A trapped atom with Weyl spin–orbit coupling

A spin-½ particle in three continuum dimensions has H = ½p² + ½r² + 2σ·p, with Pauli matrices σ and ħ = m = 1. Enclose E, the third level of total angular momentum J = 1/2.

Bounds, including intermediate ones, are rounded outwards (lower ones down, upper ones up). Relative gaps and percentages come from the printed numbers.

The oscillator states (n, ℓ) in this sector have ℓ = 0 or 1, and energy 2n + ℓ + 3/2. The term in σ·p joins (n, 0) to (n, 1), with the squared element 4(n + 3/2), and (n, 1) to (n + 1, 0), with 4(n + 1). The sector is a chain with energies aᵢ and bonds bᵢ from i to i + 1:
i | n, ℓ | aᵢ | bᵢ²
0 | 0, 0 | 1.5 | 6
1 | 0, 1 | 2.5 | 4
2 | 1, 0 | 3.5 | 10
3 | 1, 1 | 4.5 | 8
4 | 2, 0 | 5.5 | 14
5 | 2, 1 | 6.5 | 12
6 | 3, 0 | 7.5 | 18
7 | 3, 1 | 8.5 | 16
8 | 4, 0 | 9.5 | 22
9 | 4, 1 | 10.5 | 20
10 | 5, 0 | 11.5 | 26
11 | 5, 1 | 12.5 | 24
12 | 6, 0 | 13.5 | 30
13 | 6, 1 | 14.5 | 28

Cutting the chain gives upper bounds. For lower bounds, Cauchy–Schwarz trades each bond b of the tail for shifts −w and −b²/w of its two sites. If the tail then stays above ε, there are at most as many levels below ε as negative pivots dᵢ = aᵢ − ε − bᵢ²/dᵢ₊₁.

Keep 6 sites, with w alternating between 3.6 and 3.9 from b₅ on. Site 6 becomes 7.5 − 3.9 − 12/3.6 ≥ 0.2, and site 7 becomes 8.5 − 3.6 − 18/3.9 ≥ 0.2. Every two sites these rise by 0.89 and 0.97. At ε = 0.2:
  d₅ = 6.3 − 3.6 ≈ 2.70
  d₄ = 5.3 − 14/2.70 ≈ 0.1148
  d₃ = 4.3 − 8/0.1148 ≈ −65.4
  d₂ = 3.3 + 10/65.4 ≈ 3.45
  d₁ = 2.3 − 4/3.45 ≈ 1.14
  d₀ = 1.3 − 6/1.14 ≈ −4.0
With two negative pivots, E ≥ 0.2. The plain cut at ε = 2.5 has
  d₅ = 4
  d₄ = 3 − 14/4.00 ≈ −0.500
  d₃ = 2 + 8/0.500 ≈ 18.0
  d₂ = 1 − 10/18.0 ≈ 0.4444
  d₁ = 0 − 4/0.4444 ≈ −9.00
  d₀ = −1 + 6/9.00 ≈ −0.33
With three negative pivots, E ≤ 2.5.

Keep 12 sites, with w alternating between 2.5 and 2.8 from b₁₁ on. Site 12 becomes 13.5 − 2.8 − 24/2.5 ≥ 1.1000, and site 13 becomes 14.5 − 2.5 − 30/2.8 ≥ 1.2857. Every two sites these rise by 0.40 and 0.57. At ε = 1.0580:
  d₁₁ = 11.442 − 2.5 ≈ 8.942
  d₁₀ = 10.442 − 26/8.942 ≈ 7.53437307
  d₉ = 9.442 − 20/7.53437307 ≈ 6.787499113
  d₈ = 8.442 − 22/6.787499113 ≈ 5.200747274
  d₇ = 7.442 − 16/5.200747274 ≈ 4.365519034
  d₆ = 6.442 − 18/4.365519034 ≈ 2.31877894
  d₅ = 5.442 − 12/2.31877894 ≈ 0.2668624
  d₄ = 4.442 − 14/0.2668624 ≈ −48.0195
  d₃ = 3.442 + 8/48.0195 ≈ 3.608599
  d₂ = 2.442 − 10/3.608599 ≈ −0.329159
  d₁ = 1.442 + 4/0.329159 ≈ 13.5942
  d₀ = 0.442 − 6/13.5942 ≈ 0.00064
With two negative pivots, E ≥ 1.0580. The plain cut at ε = 1.0676 has
  d₁₁ = 11.4324
  d₁₀ = 10.4324 − 26/11.4324 ≈ 8.15816187
  d₉ = 9.4324 − 20/8.15816187 ≈ 6.980867373
  d₈ = 8.4324 − 22/6.980867373 ≈ 5.280929155
  d₇ = 7.4324 − 16/5.280929155 ≈ 4.40263014
  d₆ = 6.4324 − 18/4.40263014 ≈ 2.3439348
  d₅ = 5.4324 − 12/2.3439348 ≈ 0.312804
  d₄ = 4.4324 − 14/0.312804 ≈ −40.324
  d₃ = 3.4324 + 8/40.324 ≈ 3.63079
  d₂ = 2.4324 − 10/3.63079 ≈ −0.32182
  d₁ = 1.4324 + 4/0.32182 ≈ 13.8617
  d₀ = 0.4324 − 6/13.8617 ≈ −0.00045
With three negative pivots, E ≤ 1.0676.

In exact arithmetic, with gaps relative to the oscillator energy 1:
sites | first w | lower | upper | relative gap | seconds
3 | 3.3 | −1.1 | 5.8 | 6.9 | 0.03
4 | 3 | −0.7 | 4.6 | 5.3 | 0.04
5 | 4.2 | −0.3 | 3.7 | 4.0 | 0.04
6 | 3.6 | 0.2 | 2.5 | 2.3 | 0.03
8 | 3.3 | 1.01 | 1.45 | 0.44 | 0.03
10 | 2.7 | 1.055 | 1.138 | 0.083 | 0.04
12 | 2.5 | 1.0580 | 1.0676 | 0.0096 | 0.04
15 | 2.7 | 1.05826 | 1.05841 | 1.5e-4 | 0.04
18 | 2.3 | 1.05826814 | 1.05826885 | 7.1e-7 | 0.04
22 | 2.2 | 1.05826816573 | 1.05826816595 | 2.2e-10 | 0.04

The eigenstate's weights on sites 0 to 11 are about 0.1274, 0.0041, 0.1527, 0.1173, 4.1e-4, 0.0800, 0.1785, 0.1685, 0.0996, 0.0475, 0.0167 and 0.0054, with the rest further along (uncertified). Second-order perturbation theory from site 2 gives 3.5 + 4/1 − 10/1 ≈ −2.500, which is below the best lower bound by 356% of 1.

The lowest level at four values of J:
J | without σ·p | lower | upper
1/2 | 1.5 | −1.32489 | −1.32488
3/2 | 2.5 | −0.96247 | −0.96245
5/2 | 3.5 | −0.50001 | −0.49999
7/2 | 4.5 | 0.02666 | 0.02667
Of these, J = 1/2 is the lowest.